Three spin-½ fermions in a triple well, in one dimension

Three spin-½ fermions (ħ = m = 1) move in the continuum on the whole line, in the potential v(x) = −5 exp(−(x + 2)²) − 4 exp(−x²) − 4 exp(−(x − 2)²). They have the softened dipolar repulsion w(r) = 0.5/(r² + 1)^(3/2). E is the lowest doublet, and E′ the lowest quartet.

Bounds, including those on v, orbital energies and Onsager's cost, are rounded outwards (lower ones down, upper ones up). Gaps come from the printed numbers.

Cutting the line at ±6 with Neumann conditions can only lower E, and v ≥ −0.001 outside. With one, two or three particles out there, their repulsion dropped and the rest bounded as below, the energy is at least −7.576 − 0.001 = −7.577, −3.923 − 2 × 0.001 = −3.925 or −3 × 0.001 = −0.003. So a lower bound for |x| < 6 holds on the whole line, up to −7.577.

Inside the cuts, orbitals 1 to 4 have energies of at least −3.923, −3.340, −2.846, −1.803. Dropping w gives E ≥ −2 × 3.923 − 3.340 = −11.186.

Onsager: w is positive definite, so the three particles with countercharges 1.3, 0.7 and 0.5 at −2, 0 and 2 have energy ≥ 0, self-terms included. In place of their repulsion, v gains 1.3w(|x + 2|) + 0.7w(|x|) + 0.5w(|x − 2|), at a cost of ½(3 + 1.3² + 0.7² + 0.5²)w(0) + 1.26w(2) + 0.65w(4) ≤ 1.419. The new levels inside the cuts give E ≥ −2 × 3.404 − 3.001 − 1.419 = −11.228, worse than dropping w.

A preliminary trial state gives E ≤ −10.77. Bazley's inequality w ≥ P[P(w + c)⁻¹P]⁻¹P − c holds for any projection P and shift c > 0. If P keeps the orbital products with energy under the cutoff −10.77 + 3c, all others stay at or above −10.77, and a finite matrix gives the bound. Projected singly, the pairs in the orbitals (1,1,2), even or odd under exchange, would trade means for harmonic means:
pair | number | ⟨w⟩ | 1/⟨1/(w + 0.02)⟩ − 0.02
(1,1) even | 1 | 0.291 | 0.166
(1,2) odd | 1.5 | 0.093 − 0.042 ≈ 0.051 | 0.027
(1,2) even | 0.5 | 0.093 + 0.042 ≈ 0.135 | 0.038
First order is about −11.186 + 0.291 + 1.5 × 0.051 + 0.5 × 0.135 ≈ −10.751. The cutoff −10.71 keeps one doublet and gives −10.955. The best trial state's main configurations in the first eight orbitals have these uncertified weights.
orbitals | energy | in that matrix's lowest state | in the best trial state
(1,1,2) | −2 × 3.923 − 3.340 = −11.186 | 1.0000 | 0.9616
(1,1,3) | −2 × 3.923 − 2.846 = −10.692 | left out | 0.0339
(1,2,2) | −3.923 − 2 × 3.340 = −10.603 | left out | 0.0016
(2,2,3) | −2 × 3.340 − 2.846 = −9.526 | left out | 0.0006
(1,2,4) | −3.923 − 3.340 − 1.803 = −9.066 | left out | 0.0005
(2,3,3) | −3.340 − 2 × 2.846 = −9.032 | left out | 0.0003
(1,3,3) | −3.923 − 2 × 2.846 = −9.615 | left out | 0.0003
all others | – | under 0.0005 | 0.0012

Rayleigh–Ritz with walls at ±6 gives upper bounds, and gaps are relative to w's effect, 0.409.
c | cutoff | Neumann states | lower | upper | gap | time
0.02 | −10.71 | 1 | −10.96 | −10.75 | 51% | 50 ms
0.2 | −10.17 | 3 | −10.829 | −10.769 | 15% | 40 ms
0.5 | −9.27 | 8 | −10.797 | −10.771 | 6.4% | 40 ms
1 | −7.77 | 20 | −10.7836 | −10.7747 | 2.2% | 50 ms
2 | −4.77 | 111 | −10.7780 | −10.7764 | 0.39% | 0.10 s
3 | −1.77 | 304 | −10.77710 | −10.77665 | 0.11% | 0.21 s
5 | 4.23 | 995 | −10.776814 | −10.776744 | 0.017% | 1.2 s
So −10.776814 ≤ E ≤ −10.776744. The trial state has ⟨Σw⟩ ≈ 0.383 and largest natural occupations 1.9966, 1.0000, 0.0025, 0.0007, with 1.71, 0.75 and 0.54 particles nearest to x = −2, 0 and 2.

The same method encloses the other state.
state | bound without w (inside the cuts) | main orbitals and weight | lower | upper | minus E
lowest quartet | −10.109 | (1,2,3), over 99% | −9.9389505 | −9.9389425 | [0.8377935, 0.8378715]

Other repulsions give:
w | E | E′ − E
0.05/(r² + 1)^(3/2) | [−11.14170, −11.14168] | [1.05110, 1.05113]
0.125/(r² + 1)^(3/2) | [−11.07804, −11.07799] | [1.01309, 1.01316]
0.25/(r² + 1)^(3/2) | [−10.97457, −10.97441] | [0.95194, 0.95212]
0.75/(r² + 1)^(3/2) | [−10.59177, −10.59095] | [0.73377, 0.73465]